A correlation in the Ising model with couplings of both signs on the trellis lattice with two types of bond

The infinite trellis lattice has sites A and B in each cell (x,y). With a bare letter meaning cell 0, the bonds of type 1 are the translates of A–A(1,0), A–B(0,−1) and B–B(1,0); those of type 2 are the translates of A–B and A–B(−1,0). Each site has a spin + or −, and δᵢⱼ is 1 for equal spins and 0 otherwise. The Boltzmann weight has a factor (5/3)^δᵢⱼ for each bond of type 1 and (3/4)^δᵢⱼ for each bond of type 2. Up to a shift of the energy's zero, that is H = −ΣJσᵢσⱼ with βJ₁ = 0.255 and βJ₂ = −0.144. Bound ⟨δᵢⱼ⟩ on sites A and B(0,−1), averaged over the lattice's symmetries, in any periodic Gibbs state.

Bounds are rounded outwards (lower ones down, upper ones up), and the gaps between them come from the printed numbers.

Averaging over lattice symmetries and reversing all spins keeps a state Gibbs. In a Gibbs state any finite set of free sites has Boltzmann probabilities given its boundary (the Dobrushin–Lanford–Ruelle equations), but the boundary's distribution is unknown. So any quantity's average lies between its least and greatest conditional mean, and terms that average to zero by symmetry may be added to it first. The tables give these conditional means, with one boundary state for each distinct row of means, and in each ⟨X⟩ is the wanted average.

Let site 0 = A be free, with the boundary 1 = A(1,0), 2 = A(−1,0), 3 = B(0,−1), 4 = B, 5 = B(−1,0). Take X = δ₀₃, Y = (δ₀₄ + δ₀₅)/2 and V = (δ₁₄ + δ₂₅)/2. By symmetry ⟨Y⟩ = ⟨V⟩.
boundary | odds +:− | X | Y | V | X + (1/3)(Y − V) | X − (2/5)(Y − V)
+++++ | 125:48 | 125/173 | 125/173 | 1 | 0.630 | 0.834
++++− | 125:27 | 125/152 | 1/2 | 1/2 | 0.822 | 0.822
+++−− | 2000:243 | 0.891663 | 0.108337 | 0 | 0.928 | 0.84833
++−++ | 15:16 | 16/31 | 15/31 | 1 | 0.344 | 0.723
++−+− | 5:3 | 3/8 | 1/2 | 1/2 | 0.375 | 0.375
++−−− | 80:27 | 27/107 | 27/107 | 0 | 36/107 | 0.151
+−+++ | 15:16 | 15/31 | 15/31 | 1/2 | 0.478 | 0.490
+−++− | 5:3 | 5/8 | 1/2 | 1 | 0.458 | 0.825
+−+−+ | 5:3 | 5/8 | 1/2 | 0 | 0.792 | 0.425
+−+−− | 80:27 | 80/107 | 27/107 | 1/2 | 0.665 | 0.847
X + (1/3)(Y − V) is least at ++−−−, so ⟨X⟩ ≥ 36/107. X − (2/5)(Y − V) is greatest at +++−−, so ⟨X⟩ ≤ 0.8484.

Let sites 0 = B(0,−1) and 1 = A be free, with the boundary 2 = B(1,−1), 3 = B(−1,−1), 4 = A(0,−1), 5 = A(1,−1), 6 = A(1,0), 7 = A(−1,0), 8 = B, 9 = B(−1,0). Take X = δ₀₁, Y = (δ₂₆ + δ₃₇)/2, V = (δ₀₂ + δ₀₃ + δ₁₆ + δ₁₇)/4 and W = (δ₄₅ + δ₈₉)/2. By symmetry ⟨X⟩ = ⟨Y⟩ and ⟨V⟩ = ⟨W⟩.
boundary | odds ++:+−:−+:−− | X | Y | V | W | X + (1/4)(X − Y) − (1/18)(V − W) | X + (5/26)(X − Y) + (1/22)(V − W)
++++++++ | 625:240:240:256 | 0.647 | 1 | 0.636 | 1 | 0.579 | 0.563
+++++++− | 625:135:240:144 | 0.6722 | 1 | 125/176 | 1/2 | 0.579 | 0.619
++++++−− | 10000:1215:3840:1296 | 0.691 | 1 | 0.766 | 1 | 0.627 | 0.621
+++++−++ | 1125:1200:432:1280 | 0.5957 | 1/2 | 0.5380 | 1 | 0.645 | 0.593
+++++−+− | 125:75:48:80 | 5/8 | 1/2 | 91/164 | 1/2 | 0.653 | 0.652
+++++−−− | 2000:675:768:720 | 0.6534 | 1/2 | 0.5713 | 1 | 0.716 | 0.663
++++−−++ | 10125:30000:3888:32000 | 0.554 | 0 | 0.672 | 1 | 0.711 | 0.646
++++−−+− | 1125:1875:432:2000 | 0.5753 | 0 | 0.6328 | 1/2 | 0.712 | 0.692
++++−−−− | 2000:1875:768:2000 | 0.602 | 0 | 0.583 | 1 | 0.776 | 0.699
+++−+++− | 625:135:135:81 | 353/488 | 1 | 95/122 | 0 | 0.611 | 0.706
+++−++−− | 10000:1215:2160:729 | 0.761 | 1 | 0.829 | 1/2 | 0.683 | 0.730
+++−+−++ | 375:400:81:240 | 0.5611 | 1/2 | 0.6036 | 1/2 | 0.571 | 0.578
+++−+−+− | 125:75:27:45 | 5/8 | 1/2 | 21/34 | 0 | 0.622 | 0.677
+++−+−−− | 2000:675:432:405 | 0.6848 | 1/2 | 0.6308 | 1/2 | 0.724 | 0.726
+++−−−++ | 3375:10000:729:6000 | 0.466 | 0 | 0.731 | 1/2 | 0.570 | 0.566
+++−−−+− | 375:625:81:375 | 375/728 | 0 | 125/182 | 0 | 0.606 | 0.645
++−−++−− | 160000:19440:19440:6561 | 0.8107486 | 1 | 0.8734381 | 1 | 0.770 | 0.768601
++−−+−++ | 6000:6400:729:2160 | 0.5337 | 1/2 | 0.6555 | 1 | 0.561 | 0.525
++−−+−+− | 2000:1200:243:405 | 5/8 | 1/2 | 0.666 | 1/2 | 0.647 | 0.657
++−−+−−− | 32000:10800:3888:3645 | 0.708 | 1/2 | 0.675 | 1 | 0.778 | 0.733
++−−−−++ | 54000:160000:6561:54000 | 0.393 | 0 | 0.779 | 1 | 0.504 | 0.459
+−+++−++ | 405:432:432:1280 | 0.661 | 1 | 1/2 | 1 | 0.604 | 0.573
+−+++−+− | 45:27:48:80 | 5/8 | 1 | 1/2 | 1/2 | 0.531 | 0.553
+−+++−−− | 240:81:256:240 | 480/817 | 1 | 1/2 | 1 | 0.512 | 0.485
+−++−+++ | 405:432:432:1280 | 0.661 | 0 | 1/2 | 1 | 0.854 | 0.765
+−++−++− | 45:27:48:80 | 5/8 | 0 | 1/2 | 1/2 | 0.781 | 0.745
+−++−+−− | 240:81:256:240 | 480/817 | 0 | 1/2 | 1 | 0.762 | 0.678
+−+−+−+− | 5:3:3:5 | 5/8 | 1 | 1/2 | 0 | 145/288 | 0.576
+−+−−++− | 5:3:3:5 | 5/8 | 0 | 1/2 | 0 | 0.753 | 0.768
X + (1/4)(X − Y) − (1/18)(V − W) is least at +−+−+−+−, so ⟨X⟩ ≥ 145/288. X + (5/26)(X − Y) + (1/22)(V − W) is greatest at ++−−++−−, so ⟨X⟩ ≤ 0.7687.

Using every such identity gives a linear program for the boundary states' probabilities. Each row below adds one set of free sites, which replaces any that it contains. Gaps are relative to |⟨δᵢⱼ⟩ − 1/2|, the distance from random states, which is 0.146 at the Monte Carlo estimate ⟨δᵢⱼ⟩ ≈ 0.646.
region added | unknowns | ⟨δᵢⱼ⟩ ≥ | ⟨δᵢⱼ⟩ ≤ | gap | time
each single site | 10 | 0.351 | 0.845 | 338% | 0.01 s
B(−1,0), A | 20 | 0.351 | 0.841 | 336% | <0.01 s
A, A(1,0) | 56 | 0.545 | 0.751 | 141% | 0.03 s
B(0,−1), A | 100 | 0.553 | 0.741 | 129% | 0.05 s
A, B, A(1,0) | 80 | 0.555 | 0.741 | 127% | 0.03 s
B(−1,0), A, A(1,0) | 208 | 0.569 | 0.729 | 110% | 0.3 s
B(−1,0), A, B, A(1,0) | 116 | 0.569 | 0.729 | 110% | 0.04 s
A, B, A(1,0), B(1,0), A(2,0) | 180 | 0.600 | 0.707 | 73% | 0.1 s
B(0,−1), A(1,−1), B(1,−1), A, B, A(1,0) | 288 | 0.611 | 0.689 | 53% | 0.3 s
B(−1,0), A, B, A(1,0), B(1,0), A(0,1), A(1,1) | 1,176 | 0.625 | 0.673 | 33% | 14 s

In row 8, the range is [0.393, 0.811] from one region and its own symmetries alone, the same with identities between single sites and [0.599, 0.710] with those between pairs. Using translations as the only lattice symmetry gives [0.599, 0.708]. With the weight (5/3)^(δᵢⱼ) changed to w^(δᵢⱼ), row 8 gives [0.536, 0.560] at w = 6/5, [0.556, 0.601] at w = 4/3, [0.693, 0.889] at w = 5/2 and [0.790, 0.976] at w = 4.